3-state Potts model on the trillium lattice, with J₁ and J₃

The infinite trillium lattice has sites (2,1,−1), (0,0,0), (−1,2,1), (1,−1,2), repeated with periods (4,0,0), (0,4,0) and (0,0,4), with metric R² = x² + y² + z². Each site has one of 3 colours s, and H = Σ J δ(sᵢ, sⱼ), counting each pair once, with couplings labelled by symmetry class.

class | R² | example | pairs per site
1 | 6 | (2,1,−1) to (0,0,0) | 3
3 | 16 | (0,0,0) to (4,0,0) | 3

Bound the ground-state energy per site, E₀, for (J₁, J₃) = (4, 1), (3, −1) and (1, −1).

With spatial averages P = ⟨δ(sᵢ, sⱼ)⟩, the energy per site is E = 3J₁P₁ + 3J₃P₃. An inequality that holds in every state of a small cluster can be averaged over all the cluster's symmetry images. That makes it a linear constraint on these moments in any configuration, periodic or not. Below, a, b, c, … are the values on a cluster's sites, in order, and brackets give the classes of their pairs. Each step adds a constraint that the last optimum violates, and minimizes E again. The steps were picked from a wider search, with the final certificate known.

For (4, 1), E = 12P₁ + 3P₃. Term by term, E ≥ 0 at the moments (P₁, P₃) = (0, 0).
On the 7-site cluster a (1,−1,−2), b (2,1,−1), c (0,0,0), d (4,0,0), e (−1,2,1), f (3,2,1), g (2,1,3) [ab, ac, bc, bd, bf, ce, df, fg in class 1; ad, be, cf, cg, dg, eg in a further class 2, with R² = 14; bg, cd, ef in 3; ae, af in a further class 4, with R² = 22; ag, de in a further class 5, with R² = 30], weights 1, 3, 1, 1, −1, 1, 1 give ⟨Σ N²⟩ = 15 + 28P₁ + 6P₃ ≥ 9+4+4, or L₁ = −1 + 14P₁ + 3P₃ ≥ 0. Here N is the total weight of the sites of one colour, and 3 integers with a given sum have the least Σ N² when as equal as possible. It was −1 at the last optimum; now linear programming gives E ≥ 6/7 at (1/14, 0).
On the 5-site cluster a (2,1,−1), b (0,0,0), c (4,0,0), d (3,2,1), e (1,−1,2), with [ab] for δ(a, b), add these lines, whose means follow the arrows:
  4([ac] + [ad] + [cd]) + 3[ab] → 15P₁
  3[bc] → 3P₃
  3[bd] − ([ae] + [ce] + [de]) → 0, in class 2
Over 3⁵ states the least sum is 2, so L₂ = −2 + 15P₁ + 3P₃ ≥ 0. It was −13/14; now E ≥ 8/5 at (2/15, 0).
On a (2,1,−1), b (0,0,0), c (4,0,0), d (4,4,0), e (3,2,1), f (1,−1,2), g (1,3,2), k (5,3,2), l (2,1,3), add:
  5([ae] + [ce] + [eg] + [el]) + 4([ac] + [gl]) + 3([ab] + [fl]) + 2([de] + [ek]) + [dk] → 39P₁
  4[al] + 3([bc] + [fg]) + [cd] + [gk] → 12P₃
  [ad] + [ag] + [ck] + [cl] + [dg] + [kl] − 3([bg] + [cf]) → 0, in class 2
  [ak] + [dl] − 2[cg] → 0, in class 4
Over 3⁹ states the least sum is 6, so L₃ = −2 + 13P₁ + 4P₃ ≥ 0. It was −4/15; now E ≥ 12/7 at (2/21, 4/21).
On a cluster of 9 sites, optimized weights (not listed), checked on all 3⁹ states, give L₄ = −18 + 127P₁ + 30P₃ ≥ 0. It was −4/21; now E ≥ 102/59 at (6/59, 10/59).
The certificate is E − 102/59 = (21/118)L₃ + (9/118)L₄, in which no term is negative. From above, a search of periodic cells suggests colour 1 at (0,0,−4), (0,4,−4), (0,0,0), (0,4,0), (−5,−2,1), (3,−2,1), (−5,2,1), (3,2,1), (−2,1,3), (−2,5,3), (1,−1,6), (1,3,6); colour 2 at (1,3,−2), (−2,1,−1), (2,5,−1), (4,0,0), (−4,4,0), (7,−2,1), (−1,2,1), (−3,−1,2), (1,−1,2), (5,3,2), (2,1,3), (6,1,3), (0,4,4), (3,−2,5); otherwise colour 3, with periods (0,8,0), (8,0,−4), (4,0,8) (40-site cell). Per cell 12 of 120 and 30 of 120 pairs are alike, and the moments are (1/10, 1/4), so 102/59 ≤ E₀ ≤ 39/20. The gap, (21/118)·(3/10) + (9/118)·(11/5) = 261/1180, comes from L₃ = 3/10 and L₄ = 11/5. The search did not close it.
Relative to the ordering energy (a uniformly random configuration’s energy minus this one’s), 5 − 39/20 = 61/20, the gap went 64%, 36%, 11%, 7.7%, 7.3%, and dropping one constraint widens it to 8.2% (L₃) or 7.7% (L₄). The simpler choice of colour 1 where z ≡ 0 mod 3; colour 2 for 2; otherwise colour 3 (12-site cell) has moments (0, 2/3), so the certificate's nonzero terms are L₃ = 2/3 and L₄ = 2, and it lies (21/118)·(2/3) + (9/118)·2 = 16/59 above the lower bound.

For (3, −1), E = 9P₁ − 3P₃. With L₁ to L₄, E ≥ −3 at (0, 1).
On a (2,1,−1), b (0,0,0), c (4,0,0), d (3,−2,1), e (3,2,1), f (1,−1,2), g (2,1,3) [ab, ac, ae, bf, cd, ce, df, eg, fg in 1; ad, af, bd, be, bg, cf, cg, dg, ef in 2; ag, bc, de in 3], weights −1, 2, −1, 2, −1, 2, 2 give ⟨Σ N²⟩ = 19 + 18P₁ − 12P₃ ≥ 4+4+1, or L₅ = 5 + 9P₁ − 6P₃ ≥ 0. It was −1; now E ≥ −5/2 at (0, 5/6).
On (0,0,0), (4,0,0), (3,2,1) [bc in 1; ac in 2; ab in 3], weights −1, 1, 1 give ⟨Σ N²⟩ = 3 + 2P₁ − 2P₃ − 2P₂ ≥ 1, or 1 + P₁ − P₃ − P₂ ≥ 0. On the tetrahedron a (0,0,0), b (3,2,1), c (1,3,2), d (2,1,3) [bc, bd, cd in 1; ab, ac, ad in 2], unit weights give ⟨Σ N²⟩ = 4 + 6P₁ + 6P₂ ≥ 4+1+1, or −1 + 3P₁ + 3P₂ ≥ 0. Adding these two with weights 3 and 1 cancels P₂ and leaves L₆ = 2 + 6P₁ − 3P₃ ≥ 0. It was −1/2; now E ≥ −2 at (0, 2/3).
The certificate is E + 2 = L₆ + 3P₁. Take colour 1 where z ≡ 0 mod 3; colour 2 for 2; otherwise colour 3 (12-site cell). Per cell 0 of 36 and 24 of 36 pairs are alike, which matches the optimum, so E₀ = −2.
Relative to the ordering energy, 2 + 2 = 4, the gap went 25%, 13%, 0, and dropping one constraint reopens it to 13% (L₆). For general couplings the multipliers are −J₃ on L₆ and 3J₁ + 6J₃ on P₁. Varying J₃ alone, the proof holds for −3/2 ≤ J₃ ≤ 0. Below −3/2 the structure is beaten by colour 1 where x ≡ 3 mod 4; colour 2 for 0; otherwise colour 3 (4-site cell), with moments (1/6, 1).

For (1, −1), E = 3P₁ − 3P₃. With L₁ to L₆, E ≥ −5/2 at (1/6, 1).
The certificate is E + 5/2 = (1/2)L₆ + (3/2)(1 − P₃). Take colour 1 where x ≡ 3 mod 4; colour 2 for 0; otherwise colour 3 (4-site cell). Per cell 2 of 12 and 12 of 12 pairs are alike, which matches the optimum, so E₀ = −5/2.
Relative to the ordering energy, 5/2, dropping one constraint reopens the gap to 6.7% (L₆). For general couplings the multipliers are J₁/2 on L₆ and (−3J₁ − 6J₃)/2 on (1 − P₃). Varying J₃ alone, the proof holds for J₃ ≤ −1/2. Above −1/2 the structure is beaten by colour 1 where z ≡ 0 mod 3; colour 2 for 2; otherwise colour 3 (12-site cell), with moments (0, 2/3).

The searches whose results were kept took 2 s.